Raising a lower bound with batches of operators: 6 electrons in 6 orbitals of the triplet [N]B=S with its N–B–S angle at 160°

The triplet BNS (SMILES [N]B=S), with its N–B–S angle set to 160°. It lies in the xy plane. Bond lengths in Å: N–B 1.27; B–S 1.70. We keep 6 electrons in 6 localized ROHF/cc-pVDZ orbitals of the triplet, and freeze the other 22. Filled in the mean field: 1 = π(B–S), 2 = πz(B–S). Half filled: 3 = pz(N), 4 = p(N). Empty: 5 = πz*(N–B–S), 6 = π*(N–B–S).

Let a_p and b_p remove an up and a down electron from orbital p, and E_pq = a_p†a_q + b_p†b_q. Then H = Σ h_pq E_pq + ½ Σ (pq|rs) (E_pq E_rs − δ_qr E_ps) is defined by these rounded integrals, with h_pq = h_qp and (pq|rs) = (qp|rs) = (rs|pq). Any others are set to zero. That can drop small repulsion integrals, apart from their mean field, which we add to h. With that and the rounding, this H is only a model of the active space. Energies are in millihartree.
h11 = −1981, h22 = −1979, h33 = −2017, h44 = −2016, h55 = −1678, h66 = −1674, h14 = −63, h23 = −62, h25 = 4, h35 = 21, h46 = 20
(11|11) = 392, (11|22) = 358, (11|33) = 243, (11|44) = 253, (11|55) = 314, (11|66) = 333, (22|22) = 395, (22|33) = 250, (22|44) = 242, (22|55) = 333, (22|66) = 312, (33|33) = 584, (33|44) = 528, (33|55) = 377, (33|66) = 358, (44|44) = 581, (44|55) = 357, (44|66) = 376, (55|55) = 427, (55|66) = 393, (66|66) = 428
(12|12) = 18, (13|13) = 4, (14|14) = 46, (15|15) = 8, (16|16) = 64, (23|23) = 45, (24|24) = 4, (25|25) = 63, (26|26) = 7, (34|34) = 27, (35|35) = 70, (36|36) = 6, (45|45) = 6, (46|46) = 70, (56|56) = 18
(11|14) = −44, (11|16) = 24, (11|23) = −34, (11|25) = 18, (11|35) = −33, (11|46) = −40, (22|14) = −36, (22|16) = 19, (22|23) = −44, (22|25) = 25, (22|35) = −40, (22|46) = −34, (33|14) = 82, (33|16) = −21, (33|23) = 91, (33|25) = −20, (33|35) = 118, (33|46) = 101, (44|14) = 92, (44|16) = −18, (44|23) = 79, (44|25) = −21, (44|35) = 100, (44|46) = 117, (55|14) = 27, (55|16) = −44, (55|23) = 29, (55|25) = −54, (55|35) = −3, (66|14) = 30, (66|16) = −55, (66|23) = 26, (66|25) = −45, (66|46) = −2
(12|13) = −4, (12|15) = 3, (12|24) = −5, (12|26) = 3, (12|34) = 5, (12|36) = −3, (12|45) = −3, (12|56) = 10, (13|15) = −3, (13|24) = 4, (13|26) = −3, (13|34) = 6, (13|36) = 2, (13|45) = 2, (13|56) = 2, (14|16) = −32, (14|23) = 38, (14|25) = −26, (14|35) = 33, (14|46) = 38, (15|24) = −3, (15|26) = 7, (15|56) = −5, (16|23) = −26, (16|25) = 49, (16|35) = 3, (16|46) = 5, (23|25) = −32, (23|35) = 36, (23|46) = 32, (24|26) = −3, (24|34) = 5, (24|36) = 2, (24|45) = 2, (25|35) = 5, (25|46) = 2, (26|56) = −5, (34|36) = 8, (34|45) = 8, (34|56) = 9, (35|46) = 57, (36|45) = 6, (36|56) = −2, (45|56) = −2

E₀ is the lowest energy of this finite-basis H for 6 electrons with total spin 1. ⟨H⟩ is linear in the moments γ_pq = ⟨E_pq⟩ and Γ(pq|rs) = ⟨E_pq E_rs⟩ − δ_qr γ_ps, the spin-free one- and two-electron reduced density matrices (RDMs). As H is real, we can take the state to be real, with γ_pq = γ_qp and Γ(pq|rs) = Γ(rs|pq) = Γ(qp|sr). Minimizing ⟨H⟩ over all values of the moments that meet a chosen set of necessary conditions is a semidefinite program, and gives a lower bound (the variational 2-RDM method, or bootstrap).

Our operators are the excitations E_pq, the triplet excitations M_pq = √6 b_p†a_q, the singlet pairs S_pq = b_q a_p + b_p a_q, the triplet pairs T_pq = √6 a_q a_p, the hole pairs S† and T†, and c_p = √2 a_p and c†. The square roots only clear fractions. Averaging a state over all directions of its spin leaves γ and Γ unchanged, so we always do so, for trial states too. Then γ and Γ determine the averages of our operators' products.

The N-representability conditions that we impose are:
- Sum rules, two for the number of electrons and one for the total spin: Σ γ_pp = 6, Σ_r Γ(pq|rr) = 5γ_pq and Σ Γ(pq|qp) = −10.
- Box bounds: 0 ≤ γ_pp ≤ 2, 0 ≤ Γ(pp|qq) ≤ 4, and any other γ is within ±1 and Γ within ±2.
- ⟨A†A⟩ ≥ 0 for each single operator A above.
- The square O†O has ⟨O†O⟩ ≥ 0 for every real combination O of the operators in a chosen basis, so that their moment matrix ⟨A†B⟩ is positive semidefinite. It has a block for each type of operator, and the constant 1 counts as type E. Complete blocks give the P (S, T), Q (S†, T†) and G (E, M) conditions.

This H is small enough to diagonalize, so we do that first. To make a trial state, we take the main kets of the exact lowest state, and optimize and round their amplitudes. This trial state, which we don't normalize, gives an upper bound. In its kets, pq creates the singlet pair a_p†b_q† + a_q†b_p†, pp creates a_p†b_p†, and a lone p creates a_p†.
ψ = 100|11 22 3 4⟩ − 22|11 33 2 4⟩ + 21|22 44 1 3⟩ + 13|11 35 2 4⟩ − 13|22 46 1 3⟩ + 12|33 44 1 2⟩ + 9|11 33 2 6⟩ − 9|22 44 1 5⟩ − 7|11 55 3 4⟩ − 7|22 66 3 4⟩ − 5|11 22 3 6⟩ + 5|11 22 4 5⟩ + 5|11 33 4 5⟩ + 5|16 22 3 4⟩ − 5|16 25 3 4⟩ − 4|11 22 5 6⟩ + 4|11 25 3 4⟩ − 4|16 33 2 4⟩ − 4|22 44 3 6⟩ + 4|25 44 1 3⟩ − 3|33 46 1 2⟩ − 3|35 44 1 2⟩ + 2|11 33 5 6⟩ + 2|11 55 2 4⟩ + 2|14 23 5 6⟩ + 2|22 44 5 6⟩ − 2|22 66 1 3⟩ − |16 55 3 4⟩ − |25 66 3 4⟩ + |35 46 1 2⟩
Its energy is U ≈ −7444.574, and its correlation energy, counted from its first ket, is 53. The orbitals hold 1.89, 1.89, 1.06, 1.05, 0.06 and 0.06 electrons, each rounded separately. By the gap we mean U minus the lower bound, and by a gain or loss a rise or fall of the lower bound. We also solve with complete blocks beforehand, and use that bound and E₀ to judge our progress and decide when to stop.

We start with these operators in the basis:
Complete blocks: E, T
The bound is then −7523.8.

For a large molecule, one solve for each operator is too slow, so here we add batches of up to 8. A candidate is an operator or small group that would give its block a negative eigenvalue at the minimizer, and its square is that of the lowest eigenvector. In each round we shortlist up to 80 candidates, by cheap estimates that use ψ. Choices are made before rounding, and ties or very near ties are broken arbitrarily. Gains, losses and computed bounds follow from the rounded gaps, so a very small gain or loss shows as zero. Moments, matrix entries, weights and other diagnostics are each rounded from unrounded values, so they can disagree in the last digits, or show as zero when small. Numbers are computed in floating point unless they are called proved. Proved bounds are rounded outwards, and the windows between them come from the printed numbers, as do percentages. By the minimizer we mean the optimal moments, taken near their analytic centre if they aren't unique.

If a square averages to −v at the minimizer, forcing it up to zero should raise the bound by about kv²/2, where k is its stiffness. A new operator often gains more than that, since it allows other squares too. One extra solve gives the stiffness of every square: 1/k = gᵀ(∇²Φ)⁻¹g, where g is the gradient of that average with respect to the independent moments, and Φ = −μ Σ log det is the interior-point solver's barrier, summed over the blocks and scalar inequalities, at the central path's point with μ = gap/200.

Candidates can overlap, if they push the minimizer the same way. With C_ij = g_iᵀ(∇²Φ)⁻¹g_j, the overlap of two is C_ij/√(C_ii C_jj), and a batch's joint estimate is the maximum of w·v − wᵀCw/2 over weights w ≥ 0. We fill batches in several ways: by violation per operator, by estimate per operator, by whatever adds most to the joint estimate per operator, and by estimate within each of the two most promising blocks, if that gives a full batch that is new. To offset the factors √6, we divide the violations in blocks M, T and T† by 3 before comparing them. We then solve again for each batch and keep the best. The gains of single candidates and pairs are shown only for comparison, and the pairs are mostly those with the lowest and highest overlaps.

The dual solution is a certificate: it writes ⟨H⟩ as the bound plus nonnegative terms, such as weighted squares. A term's slack is its value in ψ, so the slacks add up to the gap and show where the bound, or ψ, falls short. In a tight certificate, an operator's square can therefore have a large weight only if the operator nearly annihilates ψ. A certificate's split into squares isn't unique, so squares that we quote in different places can come from different splits.

Round 1. The gap is 79.2.
Terms with most slack, taking at most one from each block: the square of E33 + 0.98 E44 + 0.94 E35 + 0.94 E46 + … with weight 58 has 19.
The off-diagonal moments that lower the minimizer's energy most, relative to ψ, are Γ(35|44) = −0.24 (−0.14 in ψ; coefficient 200 in ⟨H⟩, counting every term with this moment), Γ(33|46) = −0.24 (−0.14 in ψ; coefficient 202 in ⟨H⟩), Γ(35|35) = −0.25 (−0.01 in ψ; coefficient 70 in ⟨H⟩) and Γ(16|16) = −0.38 (−0.11 in ψ; coefficient 64 in ⟨H⟩).
The candidates in any of the batches:
add | lowest eigenvector of the enlarged matrix | eigenvalue −v | eigenvector's square in ψ | k | kv²/2 | gain
S11, S44, S66 | 0.8 S66 + 0.6 S44 + 0.2 S11 | −0.56 | 0.18 | 28 | 4.4 | 7.1
S22, S33, S55 | 0.8 S55 + 0.6 S33 + 0.2 S22 | −0.56 | 0.18 | 28 | 4.4 | 7.3
S11†, S44† | 0.7 S11† + 0.7 S44† | −0.44 | 0.037 | 17 | 1.6 | 2.3
S11†, S44†, S66† | 0.7 S11† + 0.7 S44† + 0.2 S66† | −0.63 | 0.13 | 16 | 3.2 | 5.4
S12†, S34† | 0.7 S12† + 0.7 S34† | −0.22 | 0.024 | 64 | 1.5 | 1.7
S22†, S33† | 0.7 S22† + 0.7 S33† | −0.45 | 0.040 | 18 | 1.8 | 2.5
S22†, S33†, S55† | 0.7 S22† + 0.7 S33† + 0.2 S55† | −0.64 | 0.13 | 17 | 3.5 | 5.5
Some pairs of them:
one | other | overlap | gain from both
S11, S44, S66 | S11†, S44†, S66† | 0.62 | 9.2
S22, S33, S55 | S22†, S33†, S55† | 0.63 | 9.3
S11†, S44† | S22†, S33† | −0.04 | 5.7
S11†, S44†, S66† | S22†, S33†, S55† | −0.07 | 12.1
The batches:
filled by | candidates | sum of estimates | joint estimate | gain
most violated | S22†, S33†; S11†, S44†; S22, S33, S55 | 7.8 | 6.6 | 11.9
highest estimates | S22, S33, S55; S11, S44, S66; S22†, S33† | 10.6 | 9.2 | 17.3
best joint estimate | S22, S33, S55; S11, S44, S66; S12†, S34† | 10.3 | 10 | 17.4
block S† only | S22†, S33†, S55†; S11†, S44†, S66†; S12†, S34† | 8.2 | 8.0 | 12.8
We keep S11, S22, S33, S44, S55, S66, S12† and S34†. The new certificate has S11 in the square of S66 + 0.39 S44 + 0.35 S55 + 0.17 S11 + …, with weight 21, and its cross terms with S11 supply 14 of the coefficient 64 of Γ(16|16) in ⟨H⟩.

Round 2. The gap is 61.8.
The candidates in any of the batches:
add | eigenvector | −v | in ψ | k | kv²/2 | gain
S12, S34, S56 | 0.8 S56 + 0.5 S34 + 0.2 S12 | −0.23 | 0.067 | 110 | 2.9 | 5.0
S14 | 0.9 S66 + 0.3 S44 + 0.2 S55 + 0.1 S14 + … | −0.013 | 0.072 | 470 | <0.1 | 0.1
S16 | 0.7 S66 − 0.6 S16 + 0.4 S44 + 0.1 S11 + … | −0.13 | 0.063 | 200 | 1.7 | 3.0
S25 | 0.7 S55 − 0.6 S25 + 0.4 S33 + 0.1 S22 + … | −0.13 | 0.069 | 190 | 1.6 | 2.9
S35 | 0.7 S55 + 0.5 S35 + 0.4 S33 + 0.09 S22 + … | −0.049 | 0.020 | 280 | 0.3 | 0.5
S46 | 0.8 S66 + 0.5 S46 + 0.4 S44 − 0.09 S55 + … | −0.047 | 0.017 | 280 | 0.3 | 0.5
S11†, S44† | 0.7 S11† + 0.7 S44† | −0.32 | 0.037 | 17 | 0.9 | 1.0
S14†, S44† | 0.8 S44† + 0.6 S14† | −0.14 | 0.026 | 200 | 2.0 | 2.9
S15† | 0.8 S34† − 0.5 S15† − 0.4 S12† | −0.063 | 0.036 | 180 | 0.4 | 1.3
S22†, S33† | 0.7 S22† + 0.7 S33† | −0.33 | 0.040 | 17 | 0.9 | 1.1
S24† | 0.7 S24† + 0.6 S34† − 0.4 S12† | −0.070 | 0.019 | 69 | 0.2 | 0.4
S26† | 0.8 S34† − 0.5 S26† − 0.4 S12† | −0.058 | 0.035 | 180 | 0.3 | 1.1
S56† | 0.8 S12† + 0.6 S34† + 0.2 S56† | −0.10 | 0.090 | 220 | 1.1 | 2.2
Some pairs of them:
one | other | overlap | gain from both
S12, S34, S56 | S56† | 0.72 | 5.4
S14 | S14†, S44† | 0.17 | 2.9
S25 | S35 | 0.40 | 3.0
S22†, S33† | S24† | −0.17 | 1.9
The batches:
filled by | candidates | sum of estimates | joint estimate | gain
most violated | S22†, S33†; S11†, S44†; S16; S25; S56†; S24† | 6.4 | 6.5 | 12.3
highest estimates | S16; S25; S56†; S12, S34, S56; S14†, S44† | 9.3 | 8.1 | 13.6
best joint estimate | S16; S56†; S25; S14†, S44†; S12, S34, S56 | 9.3 | 8.1 | 13.6
block S only | S16; S25; S12, S34, S56; S35; S46; S14 | 6.8 | 6.4 | 11.5
block S† only | S56†; S14†, S44†; S22†, S33†; S15†; S26†; S24† | 4.9 | 5.1 | 10.8
We keep S12, S16, S25, S34, S56, S14†, S44† and S56†. To see why S56 and S12 go together, note that S56|16 25 3 4⟩ = S12|11 22 3 4⟩. These kets have amplitudes −5 and 100 in ψ, so they cancel in S56 + 0.05 S12. Its square averages to 0.00093 in ψ, against 0.0046 for S56 alone. The new certificate has S12 in the square of S56 + 0.27 S34 + 0.09 S12, with weight 46, and its cross terms with S12 supply 8.4 of the coefficient 14 of Γ(15|26) in ⟨H⟩.

Round 3. The gap is 48.2.
Terms with most slack: the square of E22 + 0.98 E16 + 0.97 E25 − 2.41 + … with weight 48 has 11; the square of T46 + 0.95 T16 + 0.78 T25 + 0.77 T35 + … with weight 16 has 3.3; the square of S55 + 0.88 S66 − 0.59 S25 − 0.45 S16 + … with weight 17 has 3.2.
The candidates in any of the batches:
add | eigenvector | −v | in ψ | k | kv²/2 | gain
S13 | S56 + 0.2 S34 + 0.08 S12 + 0.07 S13 | −0.0036 | 0.019 | 2000 | <0.1 | 0.1
S14 | 0.7 S66 − 0.6 S16 + 0.4 S44 − 0.1 S14 + … | −0.0042 | 0.050 | 850 | <0.1 | 0.0
S15 | 0.7 S15 − 0.7 S56 − 0.2 S34 − 0.06 S12 | −0.067 | 0.027 | 290 | 0.7 | 1.3
S26 | 0.7 S26 − 0.7 S56 − 0.2 S34 − 0.06 S12 | −0.068 | 0.027 | 270 | 0.6 | 1.3
S35 | 0.7 S55 − 0.5 S25 + 0.4 S33 + 0.4 S35 + … | −0.011 | 0.026 | 430 | <0.1 | 0.1
S36 | 0.7 S56 + 0.6 S36 + 0.3 S34 + … | −0.024 | 0.0084 | 350 | 0.1 | 0.3
S45 | 0.8 S45 + 0.4 S56 + 0.4 S34 + … | −0.034 | 0.011 | 380 | 0.2 | 0.4
S46 | 0.6 S66 + 0.5 S46 + 0.4 S44 − 0.4 S16 + … | −0.015 | 0.012 | 340 | <0.1 | 0.1
S11† | 0.7 S11† + 0.7 S44† + 0.03 S14† | −0.25 | 0.035 | 17 | 0.5 | 0.9
S11†, S22†, S46† | 0.7 S11† + 0.6 S44† + 0.4 S22† − 0.3 S46† + … | −0.45 | 0.041 | 16 | 1.6 | 4.1
S13† | 0.7 S13† + 0.7 S34† + 0.06 S56† − 0.04 S12† | −0.053 | 0.027 | 120 | 0.2 | 0.5
S16† | 0.8 S44† + 0.5 S14† − 0.3 S16† | −0.025 | 0.020 | 630 | 0.2 | 0.5
S22† | 0.7 S22† + 0.7 S44† + 0.1 S14† | −0.14 | 0.031 | 16 | 0.2 | 0.2
S24† | 0.7 S24† + 0.7 S34† − 0.2 S12† + 0.04 S56† | −0.039 | 0.024 | 120 | 0.1 | 0.4
S33† | 0.7 S33† + 0.6 S44† + 0.4 S14† | −0.067 | 0.034 | 61 | 0.1 | 0.5
S36† | 0.7 S34† + 0.7 S12† − 0.2 S36† + 0.09 S56† | −0.038 | 0.037 | 400 | 0.3 | 0.8
S45† | 0.7 S12† + 0.7 S34† − 0.2 S45† + 0.09 S56† | −0.038 | 0.037 | 420 | 0.3 | 0.9
Some pairs of them:
one | other | overlap | gain from both
S36 | S33† | −0.10 | 0.8
S13† | S24† | 0.36 | 1.6
S13† | S33† | −0.49 | 1.3
S36† | S45† | 0.42 | 1.6
The batches:
filled by | candidates | sum of estimates | joint estimate | gain
most violated | S11†; S22†; S26; S15; S33†; S13†; S24†; S45† | 2.7 | 3.0 | 7.6
highest estimates | S15; S26; S11†; S45†; S36†; S45; S16†; S13† | 3.0 | 2.8 | 7.6
best joint estimate | S15; S26; S11†, S22†, S46†; S45†; S13†; S33† | 3.5 | 4.2 | 10.6
block S† only | S11†; S45†; S36†; S16†; S13†; S22†; S33†; S24† | 1.9 | 2.6 | 7.8
block S only | S15; S26; S45; S36; S46; S35; S13; S14 | 1.6 | 1.4 | 5.4
We keep S15, S26, S11†, S13†, S22†, S33†, S45† and S46†. Since S15 takes an electron from the nearly empty πz*(N–B–S), it nearly annihilates ψ, and its square averages to only 0.044 there. The new certificate has S15 in the square of S56 − 0.79 S15 + 0.19 S34 + 0.18 S26 + …, with weight 17, and its cross terms with S15 supply −26 of the coefficient −88 of Γ(16|55) in ⟨H⟩.

Round 4. The gap is 37.6.
Off the diagonal, the energy is lowered most by Γ(35|44) = −0.24 (−0.14 in ψ; coefficient 200 in ⟨H⟩), Γ(33|46) = −0.24 (−0.14 in ψ; coefficient 202 in ⟨H⟩), Γ(23|33) = 0.10 (0.16 in ψ; coefficient 182 in ⟨H⟩) and Γ(16|16) = −0.27 (−0.11 in ψ; coefficient 64 in ⟨H⟩).
The candidates in any of the batches:
add | eigenvector | −v | in ψ | k | kv²/2 | gain
S13 | 0.9 S15 − 0.4 S56 − 0.3 S26 + 0.1 S13 + … | −0.014 | 0.025 | 680 | 0.1 | 0.2
S14 | 0.7 S55 + 0.5 S66 − 0.4 S25 + 0.021 S14 + … | −0.00024 | 0.043 | 5700 | <0.1 | 0.0
S23 | 0.8 S66 − 0.5 S16 + 0.2 S44 + 0.06 S23 + … | −0.0020 | 0.032 | 1600 | <0.1 | 0.0
S24 | 0.8 S26 − 0.5 S15 − 0.2 S34 + 0.1 S24 + … | −0.013 | 0.026 | 560 | <0.1 | 0.2
S35 | 0.6 S35 − 0.6 S66 + 0.4 S16 + 0.3 S33 + … | −0.010 | 0.035 | 170 | <0.1 | 0.0
S36, S45 | 0.7 S45 − 0.7 S36 − 0.2 S26 + 0.1 S15 + … | −0.094 | 0.015 | 280 | 1.2 | 2.1
S45 | 0.8 S45 + 0.4 S34 − 0.3 S26 + 0.3 S56 + … | −0.042 | 0.014 | 360 | 0.3 | 0.6
S46 | 0.6 S66 + 0.5 S46 + 0.4 S44 − 0.4 S16 + … | −0.029 | 0.016 | 360 | 0.2 | 0.2
S15† | 0.8 S34† + 0.5 S13† − 0.4 S15† − 0.2 S12† + … | −0.016 | 0.018 | 780 | 0.1 | 0.3
S16† | 0.6 S11† + 0.5 S16† − 0.5 S44† − 0.4 S14† + … | −0.064 | 0.016 | 350 | 0.7 | 1.3
S23† | 0.6 S23† + 0.6 S33† − 0.5 S22† + 0.09 S14† + … | −0.14 | 0.029 | 62 | 0.6 | 1.3
S24† | 0.7 S24† − 0.5 S12† − 0.3 S13† + 0.3 S34† + … | −0.070 | 0.015 | 120 | 0.3 | 0.6
S25† | 0.6 S33† − 0.6 S22† − 0.4 S25† − 0.3 S11† + … | −0.052 | 0.024 | 160 | 0.2 | 0.6
S35† | 0.8 S22† + 0.5 S33† − 0.3 S35† + 0.2 S11† + … | −0.13 | 0.064 | 110 | 0.9 | 1.4
S35†, S55† | 0.8 S22† + 0.4 S33† − 0.4 S35† + 0.2 S11† + … | −0.21 | 0.072 | 100 | 2.2 | 2.6
S36† | 0.7 S12† + 0.6 S34† − 0.3 S13† − 0.2 S36† + … | −0.029 | 0.026 | 500 | 0.2 | 0.4
S55† | S22† + 0.2 S33† + 0.2 S11† + 0.1 S55† + … | −0.063 | 0.033 | 240 | 0.5 | 0.8
S66† | 0.9 S11† + 0.2 S44† + 0.2 S14† + 0.2 S66† + … | −0.10 | 0.048 | 280 | 1.4 | 1.7
Some pairs of them:
one | other | overlap | gain from both
S13 | S24 | 0.44 | 0.3
S36, S45 | S15† | 0.03 | 2.4
S23† | S35† | −0.22 | 3.5
S35† | S55† | 0.25 | 2.6
The batches:
filled by | candidates | sum of estimates | joint estimate | gain
most violated | S23†; S35†; S66†; S24†; S16†; S55†; S25†; S45 | 4.9 | 4.7 | 11.3
highest estimates | S66†; S35†, S55†; S16†; S23†; S36, S45; S24† | 6.4 | 6.8 | 11.7
best joint estimate | S66†; S35†, S55†; S23†; S36, S45; S36†; S15† | 5.7 | 7.4 | 12.0
block S† only | S66†; S35†, S55†; S16†; S23†; S24†; S25†; S36† | 5.6 | 6.2 | 12.0
block S only | S36, S45; S46; S13; S24; S35; S23; S14 | 1.5 | 1.6 | 3.9
We keep S16†, S23†, S24†, S25†, S35†, S36†, S55† and S66†. Note that S11†|22 66 3 4⟩ = S66†|11 22 3 4⟩. These kets have amplitudes −7 and 100 in ψ, so they cancel in S11† + 0.07 S66†. Its square averages to 0.010 in ψ, against 0.023 for S11† alone. The new certificate has S66† in the square of S11† + 0.37 S44† + 0.3 S22† + 0.13 S66† + …, with weight 27, and its cross terms with S66† supply 14 of the coefficient 64 of Γ(16|16) in ⟨H⟩.

Round 5. The gap is 25.61.
Slack in each block or other part of the certificate, leaving out any that rounds to zero: single operators 0.8, E 13.8, S 2.2, S† 4.4, T 4.4.
Off the diagonal, the energy is lowered most by Γ(35|44) = −0.21 (−0.14 in ψ; coefficient 200 in ⟨H⟩), Γ(33|46) = −0.21 (−0.14 in ψ; coefficient 202 in ⟨H⟩), Γ(16|25) = −0.23 (−0.15 in ψ; coefficient 98 in ⟨H⟩) and Γ(33|35) = −0.087 (−0.059 in ψ; coefficient 236 in ⟨H⟩).
The candidates in any of the batches:
add | eigenvector | −v | in ψ | k | kv²/2 | gain
S13 | 0.8 S15 − 0.6 S26 − 0.1 S34 + 0.1 S13 + … | −0.011 | 0.027 | 490 | 0.03 | 0.11
S14 | 0.8 S55 − 0.5 S25 + 0.2 S33 − 0.05 S14 + … | −0.0011 | 0.016 | 2800 | <0.01 | 0.01
S23 | 0.7 S66 + 0.4 S55 − 0.4 S16 − 0.06 S23 + … | −0.0015 | 0.015 | 3000 | <0.01 | 0.02
S24 | 0.8 S26 − 0.5 S15 − 0.1 S34 + 0.1 S24 + … | −0.010 | 0.026 | 530 | 0.03 | 0.12
S35 | 0.6 S35 + 0.5 S55 − 0.4 S25 + 0.4 S33 + … | −0.016 | 0.010 | 540 | 0.07 | 0.12
S36, S45 | 0.7 S45 − 0.7 S36 + 0.2 S15 − 0.2 S26 + … | −0.10 | 0.017 | 360 | 1.8 | 3.00
S46 | 0.6 S46 + 0.6 S66 − 0.4 S16 + 0.4 S44 + … | −0.015 | 0.0091 | 530 | 0.06 | 0.11
S15† | 0.6 S34† − 0.5 S12† + 0.5 S13† − 0.5 S15† + … | −0.023 | 0.014 | 570 | 0.15 | 0.41
S26† | 0.6 S34† − 0.5 S12† + 0.5 S24† − 0.4 S26† + … | −0.022 | 0.014 | 560 | 0.14 | 0.39
Some pairs of them:
one | other | overlap | gain from both
S13 | S24 | 0.78 | 0.20
S13 | S36, S45 | −0.19 | 3.26
S23 | S35 | 0.17 | 0.13
S35 | S46 | 0.10 | 0.24
The batches:
filled by | candidates | sum of estimates | joint estimate | gain
most violated | S36, S45; S15†; S26†; S35; S46; S13; S24 | 2.28 | 2.3 | 4.96
highest estimates | S36, S45; S15†; S26†; S35; S46; S13; S24 | 2.28 | 2.3 | 4.96
best joint estimate | S36, S45; S13; S46; S15†; S35; S26†; S24 | 2.28 | 2.3 | 4.96
block S only | S36, S45; S35; S46; S13; S24; S23; S14 | 1.99 | 2.2 | 3.89
We keep S13, S24, S35, S36, S45, S46, S15† and S26†.

With 40 operators added, the bound is −7465.22 and the gap is 20.65. We stop here, because little is left to gain in this way.

To judge what completing one block would gain, we can add up kv²/2 over the negative eigenvectors that it would have at the last minimizer:
block | lowest eigenvalue | Σ kv²/2 | gain
M | −0.082 | 0.68 | 1.04
S | −0.0031 | 0.01 | 0.06
T† | −0.047 | 0.44 | 0.76
Completing every block, which gives all of P, Q and G, would leave a gap of 18.95. Adding the T1 and T2 conditions as well, ⟨O†O + OO†⟩ ≥ 0 for every cubic O, would leave 8.28.

The sum-of-squares certificate for the conditions that we chose, rounded to rational numbers and verified in exact arithmetic, proves E₀ ≥ −7465.23. These are some of its main squares:
weight | operator | slack
113 | E46 + 0.87 E44 + 0.75 E33 − 0.99 + … | 3.2
101 | E25 + 0.48 E16 + 0.43 E11 − 1.47 + … | 2.8
76 | E16 − 0.22 E14 + 0.22 E22 − 0.42 + … | 1.1
74 | E35 + 0.58 E23 + 0.57 E33 + 0.31 E44 + … | 1.4
34 | S11† − 0.35 S14† − 0.21 S46† + 0.2 S16† + … | 0.5
26 | E55 + 0.83 E22 + 0.76 E33 − 3.01 + … | 0.2
Since E46 takes an electron from the nearly empty π*(N–B–S), it nearly annihilates ψ, and its square averages to only 0.067 there.

With the trial state, we have proved −7465.23 ≤ E₀ ≤ −7444.57, a window of 20.66, or 39% of ψ's correlation energy. Our earlier diagonalization gave E₀ ≈ −7447.12, so the lower bound is off by 18.11 and the upper by 2.55.